Temple and Lehmann bounds for the attractive Hellmann potential in the s wave

In the continuum in three dimensions, H = −½∇² + V(r) in atomic units, with V(r) = −(1 + 4e^(−2r))/r. Bound the lowest level E with ℓ = 0, using N-term polynomials in r times r e^(−5r) or in r² times r e^(−6r²) as reduced radial functions. Errors are relative to the binding energy.

Bounds are rounded outwards (lower ones down, upper ones up), and Temple's parameter ρ is rounded down. Errors and the gap come from the printed numbers.

Temple's bound, E ≥ ⟨H⟩ − σ²/(ρ − ⟨H⟩) with σ² = ⟨H²⟩ − ⟨H⟩², follows from (H − E)(H − ρ) ≥ 0. It needs a ρ above ⟨H⟩ and no higher than the rest of this sector's spectrum. Interval arithmetic shows V ≥ −1.091 − 1.08/sinh²(3r) − 44.66745 sech²(3r). That Pöschl–Teller potential, a constant plus ½[α²s(s − 1)/sinh²(αr) − α²b(b + 1) sech²(αr)] with α = 3, s = 0.6 and b = 2.69, adds ½[−α²(b − s − 2n)²] to that constant for n nodes. It therefore has its second level at −1.091 + ½[−(3·0.09)²] ≈ −1.127, so take ρ = −1.2. For reference, node counting gives −6.44934730 < E < −6.44934729. The tables give the N-term Ritz upper bound, that state's variance and Temple bound, and Lehmann's lower bound. Brackets give errors from the middle of the node count's interval.

For u = r e^(−5r), Hu/u = 4/r − 12.5 − 4e^(−2r)/r. ⟨1/r⟩ = 5 and ⟨e^(−2r)/r⟩ = 125/36 ≈ 3.472222, so ⟨H⟩ ≈ −6.38889. The square is 16/r² − 100/r + 156.25 − 32e^(−2r)/r² + 100e^(−2r)/r + 16e^(−4r)/r², so ⟨H²⟩ ≈ 800.0000 − 500.0000 + 156.2500 − 1333.3333 + 347.2222 + 571.4286 ≈ 41.5675 and σ² ≈ 0.7496. Temple subtracts 0.7496/5.189 ≈ 0.1445.
With u normalized and ru added, the matrices of 1, H and H² are S ≈ [[1, 0.3], [0.3, 0.12]], H ≈ [[−6.38889, −2.06481], [−2.06481, −0.378704]] and G ≈ [[41.5675, 11.6728], [11.6728, 23.6596]]. From the unrounded entries, Ritz's equation is λ² − 3.11728λ − 61.4655 ≈ 0. Lehmann's bound, the best Temple bound in the span, is the root below ρ of det(G − ρH − λ(H − ρS)), here λ² − 57.4543λ − 415.817 ≈ 0.
N | Ritz | its σ² | its Temple bound | Lehmann
1 | −6.3888 (0.94%) | 0.750 | −6.534 (1.3%) | −6.534 (1.3%)
2 | −6.434 (0.24%) | 1.50 | −6.73 (4.4%) | −6.502 (0.82%)
3 | −6.449294 (0.00083%) | 0.00107 | −6.44950 (0.0024%) | −6.44950 (0.0024%)
4 | −6.449322 (0.00039%) | 0.00600 | −6.4505 (0.018%) | −6.44946 (0.0017%)
6 | −6.449347225 (1.1×10⁻⁶%) | 0.0000309 | −6.4493532 (0.000092%) | −6.44934776 (7.2×10⁻⁶%)
At N = 6 (70 ms), the Ritz state's innermost 1% of probability carries 87% of σ², and its outermost 1% carries 1%. The node count's ρ = −0.33 would take Lehmann's bound to −6.44934757 (4.3×10⁻⁶%).

For u = r e^(−6r²), Hu/u = −1/r + 18 − 72r² − 4e^(−2r)/r. ⟨1/r⟩ = 4√3/√π ≈ 3.90882, ⟨r²⟩ = 1/8 = 0.125 and ⟨e^(−2r)/r⟩ ≈ 2.42391, so ⟨H⟩ ≈ −4.60446. The square is 1/r² − 36/r + 324 + 144r − 2592r² + 5184r⁴ + 8e^(−2r)/r² − 144e^(−2r)/r + 576r e^(−2r) + 16e^(−4r)/r², so ⟨H²⟩ ≈ 24.00 − 140.72 + 324.00 + 46.91 − 324.00 + 135.00 + 142.55 − 349.04 + 90.41 + 221.98 ≈ 171.09 and σ² ≈ 149.89. Temple subtracts 149.89/3.4045 ≈ 44.03.
Adding r²u gives S ≈ [[1, 0.125], [0.125, 0.0260417]], H ≈ [[−4.60446, −0.578551], [−0.578551, 0.0311092]] and G ≈ [[171.087, 8.56137], [8.56137, 2.9906]]. From the unrounded entries, Ritz's equation is λ² − 5.36056λ − 45.8844 ≈ 0. Lehmann's is λ² + 17.0694λ − 1109.76 ≈ 0.
N | Ritz | its σ² | its Temple bound | Lehmann
1 | −4.60 (29%) | 149.9 | −48.7 (655%) | −48.7 (655%)
2 | −4.60 (29%) | 149 | −48.5 (652%) | −43.0 (567%)
3 | −5.60 (13%) | 145 | −38.6 (499%) | −28.7 (345%)
4 | −5.647 (12%) | 152.7 | −40.0 (520%) | −27.8 (331%)
6 | −5.95 (7.7%) | 155.2 | −38.7 (500%) | −23.6 (266%)
8 | −6.09 (5.6%) | 155 | −37.8 (486%) | −21.6 (235%)
At N = 8 (1.6 s), the Ritz state's innermost 1% of probability carries 82% of σ², and its outermost 1% carries 1%.

With ρ = −1.2, the tables give at best −6.44934776 ≤ E ≤ −6.449347225, a gap of 8.3×10⁻⁶%.